Bottom of the lowest band, from local energies, in a face-centred cubic lattice with space group Fm3̄m

A particle in the infinite continuum has H = −∇² + V, where

V = 1.5 C₁
C₁ = cos x cos y cos z

Lengths are in units of a/2π and energies of (2πħ/a)²/2m, for a cube of side a. Reciprocal vectors G = (h, j, l) have integer entries that are all even or all odd, and |G|² = h² + j² + l². Bound the least energy E₀, which is measured from V's mean. “+ cyclic” adds the two images, under x → y → z → x, of all the terms before it in its sum.

Bounds are rounded outwards (lower ones down, upper ones up). Percentages come from the printed numbers.

Term by term, V ≥ v = −(1.5×1) = −1.5. To improve on E₀ ≥ −1.5, write H = (∇ + ∇S)†·(∇ + ∇S) + ε, with S real and periodic. Here ε = V + ∇²S − |∇S|² is the local energy of exp(−S). The first term is nonnegative and annihilates exp(−S), so min ε ≤ E₀ ≤ max ε (Barta).

Build S from C₁. Each symmetrized wave C below has −∇²C = tC, so its coefficient in ∇Cᵢ·∇Cⱼ is that in CᵢCⱼ times (tᵢ + tⱼ − t)/2.

wave | t | size at most
C₁ | 3 | 1
C₂ = cos 2x + cos 2y + cos 2z | 4 | 3
C₃ = cos(2x + 2y) + cos(2x − 2y) + cyclic | 8 | 6
C₄ = cos 2x cos 2y cos 2z | 12 | 1

C₁² = 1/8 + (1/8) C₂ + (1/16) C₃ + (1/8) C₄, so |∇C₁|² = 3/8 + (1/8) C₂ − (1/16) C₃ − (3/8) C₄

For S = s₁C₁, ε has mean −0.375 s₁², and its terms include C₁ times 1.5 − 3 s₁.

The coefficient 0.5 would make ∇²S cancel V. Taking just that, S = 0.5 C₁ gives
ε = −0.09375 − 0.03125 C₂ + 0.015625 C₃ + 0.09375 C₄.
The waves add up to at most 0.28125 in size, so E₀ ≥ −0.3750.

Tuned for the true minimum, S = 0.46 C₁ gives
ε = −0.07935 + 0.12 C₁ − 0.02645 C₂ + 0.013225 C₃ + 0.07935 C₄.
At (0, 0, π/2), ε ≈ −0.2116, and subdivision proves −0.2287 ≤ ε ≤ 0.121 everywhere.

Since min ε is concave in S, it can be maximized numerically, and then proved by subdivision. The listed waves join S in order of their terms' sizes in the last ε above. The shortfall is measured from the upper end of −0.0949488 ≤ E₀ ≤ −0.0949487, which Ritz's method and a Schur complement give in 992 fully symmetric functions (the ground state is positive, so it has that symmetry).

waves in S | rounded coefficient of C₁ | E₀ ≥ | relative shortfall | time
C₁ | 0.46 | −0.2287 | 141% | 40 ms
+ C₂, C₃ | 0.45 | −0.1753 | 85% | 0.4 s
+ C₄ | 0.50 | −0.1097 | 16% | 0.9 s
+ 4 more from the previous row's ε | 0.50 | −0.0963 | 1.4% | 0.8 s
+ 8 more from the previous row's ε | 0.50 | −0.095005 | 0.059% | 0.9 s

Second-order perturbation theory gives −1.5²×(1/8)/3 ≈ −0.09375, which is provably too high, by about 1.3% of |E₀|.

Scale V by λ, and compare the first row's bound and relative shortfall with those of the Schur complement on the 2 functions of least t, which lowers λV among the rest to a floor proved afresh for each λ. Barta's bounds use the unrounded coefficients.

λ | E₀ at most | floor of λV | rounded coefficient in S | Barta | Schur
0.25 | −0.0058643 | −0.375 | 0.12 | −0.01553 (165%) | −0.0058659 (0.027%)
1 | −0.0949487 | −1.5 | 0.46 | −0.2287 (141%) | −0.0971 (2.3%)
4 | −1.57 | −6 | 1.3 | −2.35 (50%) | −3.50 (123%)
16 | −14.2 | −24 | 3.1 | −15.3 (7.7%) | −25.6 (80%)

Barta's bound is the higher only at λ = 4 and 16.